Five neutrons in the 0h11/2 shell with a Gaussian force: bounds on the lowest I = 21/2 level

Five neutrons occupy one j = 11/2 orbit, a finite basis of 12 states, as in the simplest model of ¹²⁵Sn on a ¹²⁰Sn core. In MeV,
H = −2 n₀ − 0.81 n₂ − 0.43 n₄ − 0.3 n₆ − 0.24 n₈ − 0.18 n₁₀,
where n_J counts the pairs of angular momentum J = 0, 2, …, 10. The pair energies come, scaled and rounded, from an attraction ∝ exp(−r²/μ²) that is the same in all partial waves, with μ = 0.5 in units of the oscillator length. Bound E, the lowest of the three levels with total spin I = 21/2.

Bounds are rounded outwards (lower ones down, upper ones up), and the certificate's collected terms down. Gaps and percentages come from the printed numbers.

⟨H⟩ depends only on the mean n_J ≥ 0, so minimizing it under any conditions that every state obeys bounds E from below. There are 5·4/2 = 10 pairs, so E ≥ 10·(−2) = −20. Written as a sum over pairs, I² fixes X = 6 n₂ + 20 n₄ + 42 n₆ + 72 n₈ + 110 n₁₀ at I(I + 1) + 5·3·j(j + 1) = 483/4 + 2145/4 = 657. These sum rules give −9.13, at n₀ ≈ 4.03 and n₁₀ ≈ 5.97.

The square of the rank-k multipole operator (k = 2, …, 11) can't be negative. Recoupled into pairs, it is G_k = 5 + 2 Σ R_k(J) n_J ≥ 0, with R_k(J) = −12{11/2 11/2 J; 11/2 11/2 k} (a 6j symbol). With v particles unpaired (the seniority), the quasi-spin Casimir gives n₀ = (5 − v)(9 − v)/24. The levels divide into 1 with v = 3 and 2 with v = 5, so n₀ ≤ 1/2.

Of these 11 inequalities the minimum violates six. Each step imposes the violated one that raises the bound most. Only the closest runners-up are named, and bounds come from the unrounded minima.
1. Imposing n₀ ≤ 1/2 gives E ≥ −5.07, at n₀ = 1/2, n₂ = 97/26 and n₁₀ = 75/13. In its place, G₃ (which was −8.2) would give −5.81, G₅ (which was −7.0) would give −6.40 and G₁₁ (which was −3.1) would give −6.61.
2. G₃ = 5 − (6006 n₀ + 3198 n₂ − 1058 n₄ − 2730 n₆ + 294 n₈ + 2574 n₁₀)/3003 is −4.92 there. Imposing G₃ ≥ 0 gives E ≥ −4.31, at n₀ = 1/2, n₂ ≈ 2.04, n₆ ≈ 2.59 and n₁₀ ≈ 4.87. In its place, G₁₁ (which was −0.51) would give −4.87.
3. G₅ = 5 − (14586 n₀ − 102 n₂ − 5695 n₄ + 4953 n₆ − 2445 n₈ + 4851 n₁₀)/7293 is −0.970 there. Imposing G₅ ≥ 0 gives E ≥ −4.27, at n₀ = 1/2, n₂ ≈ 1.961, n₆ ≈ 2.139, n₈ ≈ 1.017 and n₁₀ ≈ 4.383.
Now all 11 hold. For a certificate, subtract the conditions with rounded multipliers, collect terms, and give all 10 pairs the lowest coefficient:
H ≥ H − 0.912 (1/2 − n₀) − 0.164 G₃ − 0.0441 G₅ − 0.00602 (X − 657)
≥ 2.4586 − 0.6718 n₀ − 0.6721 n₂ − 0.6427 n₄ − 0.6720 n₆ − 0.6722 n₈ − 0.6723 n₁₀
≥ 2.4586 − 10·0.6723 ≥ −4.27.
Leaving out one group at a time, the linear program falls to −5.19 without seniority and to −5.07 without the odd-rank G_k, and can spare the even-rank G_k.

Trial states in this sector bound E from above. One of greatest G₂, with n_J ≈ 0.26, 0.50, 2.16, 1.36, 1.96, 3.75, gives E ≤ −3.42. The best I = 21/2 vector in 13 determinants (10 ms), with n_J ≈ 0.50, 0.22, 1.86, 1.57, 2.40, 3.46, gives E ≤ −3.64. (The state of seniority 3 does as well, to two decimals.) The best vector's excess of 0.63 MeV over −4.27 comes from the certificate's terms (multiplier times value in the unrounded state), led by 0.164·2.65 for G₃ (69%), 0.0441·2.90 for G₅ (20%) and 0.0296·1.86 for n₄ (9%). The other 2% is rounding and smaller terms.

For O of the form a†a†a† (T1) or a†a†a (T2), the three-body terms of O†O + OO† ≥ 0 cancel, which leaves 28 matrix conditions on the n_J, of size ≤ 6. Step 3 violates eleven, above all T2 at rank 5/2. That one implies −110 n₀ − 44 n₂ + 203 n₄ + 8 n₆ + 75 n₈ − 52 n₁₀ ≥ 0, where step 3 has −276, and this cut alone gives −4.16. With all 28, a minimum (uncertified) has n_J ≈ 0.50, 1.29, 0.90, 1.36, 2.14, 3.82.
conditions | E ≥ | gap | time
sum rules | −9.13 | 302% | <1 ms
linear program | −4.27 | 35% | 1 ms
+ T1 | −4.20 | 31% | 20 ms
+ T2 | −4.04 | 22% | 40 ms
Gaps to the upper bound are shares of the 1.82 MeV spread of the pair energies. So −4.04 ≤ E ≤ −3.64 MeV, with the lower bound from the T2 row, whose own certificate isn't printed.

Nearby spins have these numbers of levels, two lower bounds and upper bound.
I | levels | linear program | + T1, T2 | E ≤
13/2 | 4 | −4.70 | −4.47 | −4.18
15/2 | 5 | −4.61 | −4.38 | −4.19
17/2 | 4 | −4.51 | −4.28 | −3.82
19/2 | 4 | −4.39 | −4.17 | −3.82
21/2 | 3 | −4.27 | −4.04 | −3.64
23/2 | 3 | −4.13 | −3.91 | −3.64
25/2 | 2 | −3.52 | −3.23 | −2.96
27/2 | 2 | −3.82 | −3.60 | −3.55
A further trial vector, of unrestricted spin, puts the ground state at or below −5.29. Run on all 17 possible spins, listed or not, the linear program proves that it has I = 11/2, the least bound among the rest being −4.97 at I = 3/2.